Bounds on Be₄¹⁴⁺ (centred triangle, R = 0.8 bohr) carried over from other molecules

Two electrons move in the continuum around fixed nuclei: Be(2), Be(3) and Be(4) form an equilateral triangle, at a distance R from Be(1) at its centre, where R = 0.8. In atomic units Ĥ = h₁ + h₂ + 1/r₁₂, with h = −∇²/2 − 4/r_Be(1) − 4/r_Be(2) − 4/r_Be(3) − 4/r_Be(4). Energies omit the nuclear repulsion, 3·16/0.8 + 3·16/1.3856 ≈ 94.64. The point group is D3h, with Be(1) at (0, 0, 0), Be(2) at (0.80, 0, 0), Be(3) at (−0.40, 0.69, 0) and Be(4) at (−0.40, −0.69, 0). How well do certified results for other charges and sizes bound the energy E of its lowest singlet and triplet, with no new integral?

Bounds are rounded outwards (lower ones down, upper ones up), with L/κ and its weighted sum rounded down and the cost of missing charge up. Percentages come from the printed numbers.

Let another molecule have the certified lower bound L, and fit on some of these centres when enlarged κ times. Scaling gives κT − ΣZ/r + 1/r₁₂ ≥ L/κ with its charges Z, where T is the kinetic energy. Averaging over equivalent placings shares those charges out. From a library of solved molecules of comparable charge and size, a linear program picks some, with weights w that use no more repulsion than Ĥ has (Σw ≤ 1), and leave a share t = 1 − Σwκ ≥ 0 of T. If charges totalling z are missing once w is rounded down, they and tT are bounded like a hydrogenic atom, which costs z²/t for singlets and 5z²/(8t) for triplets. Then E is at least Σ wL/κ less that cost. Each row names a molecule, its charges and the centres that it is put on, and κ is the first two centres' distance here over that in the molecule (rounded up if irrational). The linear program is run with molecules of up to two, three and then four centres, and a run is left out if it closes under a tenth of the remaining gap to the direct upper bound below.

singlets of diatomics | L | κ | Z at Be(1) | Z at Be(2) | L/κ | w
B₂⁸⁺ (5, 5) on Be(1), Be(2) | −32.327 | 0.8/1.25 = 0.64 | 5 | 5/3 | −50.511 | 0.133
N₂¹²⁺ (7, 7) on Be(1), Be(2) | −65.942 | 0.8/0.8 = 1 | 7 | 7/3 | −65.942 | 0.232
F₂¹⁶⁺ (9, 9) on Be(1), Be(2) | −102.462 | 0.8/0.8 = 1 | 9 | 3 | −102.462 | 0.189
F₂¹⁶⁺ (9, 9) on Be(2), Be(3) | −94.620 | 1.385641/1.25 ≈ 1.10852 | 0 | 6 | −85.358 | 0.444
weighted sum |  | 0.99830288 | 3.99 | 3.994 | −79.2808 | 0.998

With z = 0.01 + 3·0.006 and t = 0.00169712, E ≥ −79.2808 − 0.4620 = −79.7428.

singlets of up to three centres | L | κ | Z at Be(1) | Z at Be(2) | L/κ | w
B₃¹³⁺ (5, 5, 5) on Be(2), Be(1), Be(3) | −43.253 | 0.8/1 = 0.8 | 5 | 10/3 | −54.067 | 0.666
C₃¹⁶⁺ (6, 6, 6) on Be(2), Be(1), Be(3) | −84.373 | 0.8/0.5 = 1.6 | 6 | 4 | −52.734 | 0.087
C₃¹⁶⁺ (6, 6, 6) on Be(2), Be(1), Be(3) | −57.372 | 0.8/1 = 0.8 | 6 | 4 | −71.715 | 0.023
C₃¹⁶⁺ (6, 6, 6) on Be(2), Be(3), Be(4) | −60.498 | 1.385641/1 ≈ 1.38565 | 0 | 6 | −43.661 | 0.222
weighted sum |  | 0.9980143 | 3.99 | 3.992 | −51.9387 | 0.998

With z = 0.01 + 3·0.008 and t = 0.0019857, E ≥ −51.9387 − 0.5822 = −52.5209. From above, the library's best singlet trial function for this shape, that of LiHe₃⁷⁺ (3, 2, 2, 2) on Be(1), Be(2), Be(3), Be(4), with κ = 0.8, has T ≤ 7.771, 1/r₁₂ ≤ 1.603 and Σ1/r ≥ 5.428 at Be(1) and 2.069 at Be(2)/Be(3)/Be(4), so E ≤ 7.771/0.8² + (1.603 − 4·5.428 − 12·2.069)/0.8 ≤ −44.029.

triplets of diatomics | L | κ | Z at Be(1) | Z at Be(2) | L/κ | w
NeO¹⁶⁺ (10, 8) on Be(1), Be(2) | −103.391 | 0.8/0.8 = 1 | 10 | 8/3 | −103.391 | 0.042
NC¹¹⁺ (7, 6) on Be(1), Be(2) | −54.574 | 0.8/1 = 0.8 | 7 | 2 | −68.218 | 0.4
F₂¹⁶⁺ (9, 9) on Be(1), Be(2) | −109.465 | 0.8/0.6 = 4/3 | 9 | 3 | −82.099 | 0.086
F₂¹⁶⁺ (9, 9) on Be(2), Be(3) | −94.619 | 1.385641/1.25 ≈ 1.10852 | 0 | 6 | −85.357 | 0.471
weighted sum |  | 74908469/75000000 | 3.994 | 3.996 | −78.8933 | 0.999

With z = 0.006 + 3·0.004 and t = 91531/75000000, E ≥ −78.8933 − 0.1660 = −79.0593.

triplets of up to three centres | L | κ | Z at Be(1) | Z at Be(2) | L/κ | w
B₃¹³⁺ (5, 5, 5) on Be(2), Be(1), Be(3) | −42.277 | 0.8/1 = 0.8 | 5 | 10/3 | −52.847 | 0.666
C₃¹⁶⁺ (6, 6, 6) on Be(2), Be(1), Be(3) | −78.456 | 0.8/0.5 = 1.6 | 6 | 4 | −49.035 | 0.087
C₃¹⁶⁺ (6, 6, 6) on Be(2), Be(1), Be(3) | −56.697 | 0.8/1 = 0.8 | 6 | 4 | −70.872 | 0.023
C₃¹⁶⁺ (6, 6, 6) on Be(2), Be(3), Be(4) | −59.660 | 1.385641/1 ≈ 1.38565 | 0 | 6 | −43.056 | 0.222
weighted sum |  | 0.9980143 | 3.99 | 3.992 | −50.6507 | 0.998

With z = 0.01 + 3·0.008 and t = 0.0019857, E ≥ −50.6507 − 0.3639 = −51.0146. From above, the library's best triplet trial function for this shape, that of Li₄¹⁰⁺ (3, 3, 3, 3) on Be(1), Be(2), Be(3), Be(4), with κ = 1, has T ≤ 11.110, 1/r₁₂ ≤ 1.033 and Σ1/r ≥ 4.211 at Be(1) and 2.955 at Be(2)/Be(3)/Be(4), so E ≤ 11.110 + (1.033 − 4·4.211 − 12·2.955) ≤ −40.161.

Solving this system directly shows the losses. In brackets is each bound's distance from the direct upper bound, relative to the ionization energy (the ion's ground energy, from a separate trial function, less this level's upper bound: −23.281 + 44.399 = 21.118 for ¹A₁′, −23.281 + 40.975 = 17.694 for ³E′):

spin | direct enclosure | direct, without electron repulsion | carried lower bounds | carried upper bound
singlet | [−44.3997762, −44.3997400] | −46.568 (10%) | −79.7428 (167%), −52.5209 (38%) | −44.029 (1.8%)
triplet | [−40.975216, −40.975084] | −42.138 (6.6%) | −79.0593 (215%), −51.0146 (57%) | −40.161 (4.6%)